Contact forces on a line: energy bounds for AAABBB with masses 3 : 4

Particles on a continuous line, at zero total momentum, have H = Σpᵢ²/2mᵢ − Σgᵢⱼ δ(xᵢ − xⱼ), with ħ = 1, masses m_A = 3 and m_B = 4, and couplings g_AA = −1, g_AB = 3 and g_BB = 1. Like particles are bosons. Bound the bottom E of the spectrum of AAABBB, and test its stability.

Bounds given as decimals are rounded outwards (lower ones down, upper ones up), and decimal values of ε down. Percentages come from the printed numbers.

Pairs. If the kinetic energy is shared out as Σaᵢⱼpᵢⱼ², with pᵢⱼ conjugate to xᵢ − xⱼ, each attractive pair contributes at least −g²/4a. With μ the reduced mass, the naive a = 1/(10μ) drops the pairs' overall motion, and Hall and Post's a = (mᵢ + mⱼ)/(2μΣm) does not. Their optimized version also mixes spectators' momenta into each pᵢⱼ (particles are numbered alphabetically). Percentages are gaps to the best upper bound, relative to its size.
The attractive pairs AB and BB get a = (7/120, 1/20) and E ≥ 9 × (−270/7) + 3 × (−5) = −2535/7 (228%), or a = (7/72, 2/21) and E ≥ 9 × (−162/7) + 3 × (−21/8) = −12105/56 (96%). With p₁₄ = (p₁ − p₄)/2 − (1/8)(p₂ + p₃) − (1/26)(p₅ + p₆) and p₄₅ = (p₄ − p₅)/2, the shares can be a = (0.1421, 0.04552), rounded down, and E ≥ −159.0 (44%).

Orderings. Cut space into the orderings of the particles, and split each contact's g into shares y and y′ for the two orderings that meet there. In one ordering, give the particles numbers u that step up by y from left to right. Completing the squares |∂ᵢΨ + 2mᵢuᵢΨ|², with Σmu shifted to 0, absorbs those shares and leaves the energy ε = −2[Σmu² − (Σmu)²/Σm], so E ≥ min ε. One choice is y = g/2. Another is Barta's, 2mᵢuᵢ = −∂ᵢ ln ψ for ψ = exp(−Σκᵢⱼ|xᵢ − xⱼ|) with κ = μg, and then ε is ψ's local energy. Mirror images are counted together.
Here κ = −3/2 (AA), 36/7 (AB) and 2 (BB).
ordering | ε for y = g/2 | 2mu from ψ | its ε
AAABBB | −211/7 | −87/7, −108/7, −129/7, 80/7, 108/7, 136/7 | −1507/7
AABABB | −3205/21 | −87/7, −108/7, 8/7, −57/7, 108/7, 136/7 | −1075/7
AABBAB | −2593/21 | −87/7, −108/7, 8/7, 36/7, 15/7, 136/7 | −5725/49
AABBBA | −445/7 | −87/7, −108/7, 8/7, 36/7, 64/7, 87/7 | −5149/49
ABAABB | −2005/21 | −87/7, −64/7, −36/7, −57/7, 108/7, 136/7 | −6301/49
ABABAB | −1926/7 | −87/7, −64/7, −36/7, 36/7, 15/7, 136/7 | −643/7
ABABBA | −3925/21 | −87/7, −64/7, −36/7, 36/7, 64/7, 87/7 | −3925/49
ABBAAB | −1825/21 | −87/7, −64/7, −36/7, 36/7, 15/7, 136/7 | −643/7
BAAABB | −235/7 | −136/7, −15/7, −36/7, −57/7, 108/7, 136/7 | −6877/49
BAABAB | −3253/21 | −136/7, −15/7, −36/7, 36/7, 15/7, 136/7 | −5077/49
Halving is limited by ABABAB, where u = (0, 3/2, 3, 9/2, 6, 15/2) and E ≥ −2[450 − 81²/21] = −1926/7 (149%). Barta's choice is limited by AAABBB, and gives E ≥ −1507/7 (95%).

Best shares. Maximizing min ε, with y + y′ ≥ g at each contact, is a convex problem, whose solution is rounded here. The last column compares its multipliers with the orderings' probabilities in the best one-term trial state, each rounded so that they add up to 1.
ordering | y | ε | probability
AAABBB | −0.5, −0.5, 3.2, 0.5, 0.5 | −112.4 | 0.075 / 0.049
AABABB | −0.5, 1.91, −0.2, 2.22, 0.5 | −112.1 | 0.091 / 0.071
AABBAB | −0.5, 2.21, 0.5, 0.78, 1.36 | −112.4 | 0.109 / 0.103
AABBBA | −0.5, 2.48, 0.5, 0.5, 1.64 | −112.3 | 0.134 / 0.139
ABAABB | 0.81, 1.09, −0.5, 2.53, 0.5 | −112.6 | 0.091 / 0.084
ABABAB | 0.98, 0.79, 1.13, 0.47, 1.56 | −112.0 | 0.109 / 0.120
ABABBA | 1.17, 0.52, 1.5, 0.5, 1.44 | −112.3 | 0.140 / 0.163
ABBAAB | 1.25, 0.5, 1.87, −0.5, 1.83 | −112.4 | 0.107 / 0.120
BAAABB | 2.19, −0.5, −0.5, 2.78, 0.5 | −112.0 | 0.064 / 0.062
BAABAB | 2.02, −0.5, 1.5, 0.22, 1.75 | −112.2 | 0.080 / 0.089
So E ≥ −112.6, and with six decimals in y, E ≥ −112.3 (1.6%, 0.1 s).

Upper bounds. The state exp(−Σ c × gap between neighbours) is continuous if each rate c depends only on the two groups that the gap separates, and an ordering then has weight Π1/c, as does its mirror image.
Barta's ψ has c = 87/7 (A|AABBB), 136/7 (B|AAABB), 195/7 (AA|ABBB), 151/7 (AB|AABB), 244/7 (BB|AAAB), 324/7 (AAA|BBB) and 187/7 (AAB|ABB), and the weighted mean of its ε gives E ≤ −108.2. Rates (14, 19, 27, 23, 33, 41, 28) give −109.8, and a sum of six such terms gives −110.5 (4.8 s).

Result. The same method bounds the fragments, whose energies are the break-up thresholds. For the whole cluster, −112.3 ≤ E ≤ −110.5. The thresholds obey E(AABBB) ≥ −76.5, E(AAABB) ≥ −57.0, E(AABB) + E(AB) ≥ −47.5 and E(ABBB) + E(AA) ≥ −39.3, and the rest are no lower than the last, so AAABBB is stable by at least 34.